The hyperfine ground state of a quantum dot with 214 nuclei

A spin 1/2, S₁, has H = Σ A S₁·I (model values, MHz) with 4 × ²⁷Al (I = 5/2, A = 24), 12 × ²⁷Al (I = 5/2, A = 20), 24 × ²⁷Al (I = 5/2, A = 15), 24 × ⁷¹Ga (I = 3/2, A = 4), 50 × ⁷¹Ga (I = 3/2, A = 3) and 100 × ⁷⁵As (I = 3/2, A = 2). Bound the lowest energy E₀.

Bounds are rounded outwards (lower ones down, upper ones up), term by term in the sums for δ and for the coupled state. Errors come from the printed bounds.

E₀ is at least the sum of the minima of H's parts, and for spins a ≤ b a dot product lies between −a(b+1) and ab. Nucleus by nucleus, E₀ ≥ −4×24×(1/2)×(5/2 + 1) − 12×20×(1/2)×(5/2 + 1) − 24×15×(1/2)×(5/2 + 1) − 24×4×(1/2)×(3/2 + 1) − 50×3×(1/2)×(3/2 + 1) − 100×2×(1/2)×(3/2 + 1) = −1775.5.

Call the groups' total spins S₂ to S₇. A star of bonds has no sign problem, so by Perron–Frobenius the ground state has each at its largest size, K = 4×5/2 = 10 for S₂, 12×5/2 = 30 for S₃, 24×5/2 = 60 for S₄, 24×3/2 = 36 for S₅, 50×3/2 = 75 for S₆ and 100×3/2 = 150 for S₇. Lieb–Mattis gives its total spin, S = |10 + 30 + 60 + 36 + 75 + 150 − 1/2| = 721/2. The collinear state gives E₀ ≤ −(1/2)×(24×10 + 20×30 + 15×60 + 4×36 + 3×75 + 2×150) = −1204.5, and group by group E₀ ≥ −24×(1/2)×(10 + 1) − 20×(1/2)×(30 + 1) − 15×(1/2)×(60 + 1) − 4×(1/2)×(36 + 1) − 3×(1/2)×(75 + 1) − 2×(1/2)×(150 + 1) = −1238.5.

Slice the couplings into nested layers, each with one coupling to a sum of spins S(…):
  4 S₁·S₂ ≥ −4×(1/2)×(10 + 1) = −22
  5 S₁·S(2,3) ≥ −5×(1/2)×(40 + 1) = −102.5
  11 S₁·S(2,3,4) ≥ −11×(1/2)×(100 + 1) = −555.5
  S₁·S(2,3,4,5) ≥ −1×(1/2)×(136 + 1) = −68.5
  S₁·S(2…6) ≥ −1×(1/2)×(211 + 1) = −106
  2 S₁·S(2…7) ≥ −2×(1/2)×(361 + 1) = −362
So E₀ ≥ −1216.5.

For spin 1/2 and A > 0 the ground state has every group up and the central spin down, mixed with single flip-flops. Its energy is −ΣAK/2 − δ, where the secular equation reads δ = Σ A²K/(2ΣAK + 2δ − A). Here 2ΣAK = 4818 and A²K = 24²×10 = 5760, 20²×30 = 12000, 15²×60 = 13500, 4²×36 = 576, 3²×75 = 675, 2²×150 = 600. The right side falls with δ, so upper and lower bounds alternate, starting from half the largest A:
  δ ≤ 12 gives δ ≥ 5760/4818 + 12000/4822 + 13500/4827 + 576/4838 + 675/4839 + 600/4840 ≥ 1.195 + 2.488 + 2.796 + 0.119 + 0.139 + 0.123 = 6.86
  δ ≥ 6.86 gives δ ≤ 5760/4807.72 + 12000/4811.72 + 13500/4816.72 + 576/4827.72 + 675/4828.72 + 600/4829.72 ≤ 1.199 + 2.494 + 2.803 + 0.12 + 0.14 + 0.125 = 6.881
So E₀ ≥ −(4818/4 + 6.881) = −1211.381, and E₀ ≤ −1211.36.

From above, couple spins of sizes a and b to c (a ⊗ b → c), step by step. In a coupled state Sᵢ acts as gᵢS(X) (projection theorem), with g = 1 at first. Joining X to Y adds the energy G times the product S(X)·S(Y), where G = Σ A gᵢgⱼ over the bonds between them:
  Align S(2,3,4) to 100: g = 1/10 for spin 10, 3/10 for spin 30 and 3/5 for spin 60.
  Align S(5,6,7) to 261: g = 4/29 for spin 36, 25/87 for spin 75 and 50/87 for spin 150.
  S₁ with S(2,3,4), 1/2 ⊗ 100 → 199/2: product (9999.75 − 0.75 − 10100)/2 = −50.5, G = 24×(1/10) + 20×(3/10) + 15×(3/5) = 17.4, energy −878.7; g scales by (0.75 − 50.5)/9999.75 = −1/201 and 202/201.
  S(1,2,3,4) with S(5,6,7), 199/2 ⊗ 261 → 721/2: product (130320.75 − 9999.75 − 68382)/2 = 25969.5, G = 4×(−1/201)×(4/29) + 3×(−1/201)×(25/87) + 2×(−1/201)×(50/87) < −0.012752, energy < −331.1.
So E₀ ≤ −878.7 − 331.1 = −1209.8, with S = 721/2.

Diagonalizing 7 states certifies −1211.3780 ≤ E₀ ≤ −1211.3779 MHz. Measured from the upper end, and relative to the 6.8779 that it gains below the collinear state, the errors are 8202% for nuclei, 394% for groups, 74% for layers, 0.045% for δ's lower bound on E₀ and 23% for the coupled state. At total Sᶻ = 721/2, ⟨Sᶻ⟩ ≈ −0.497 for S₁, 9.999 for S₂, 29.999 for S₃, 59.999 for S₄, 36.000 for S₅, 75.000 for S₆ and 150.000 for S₇.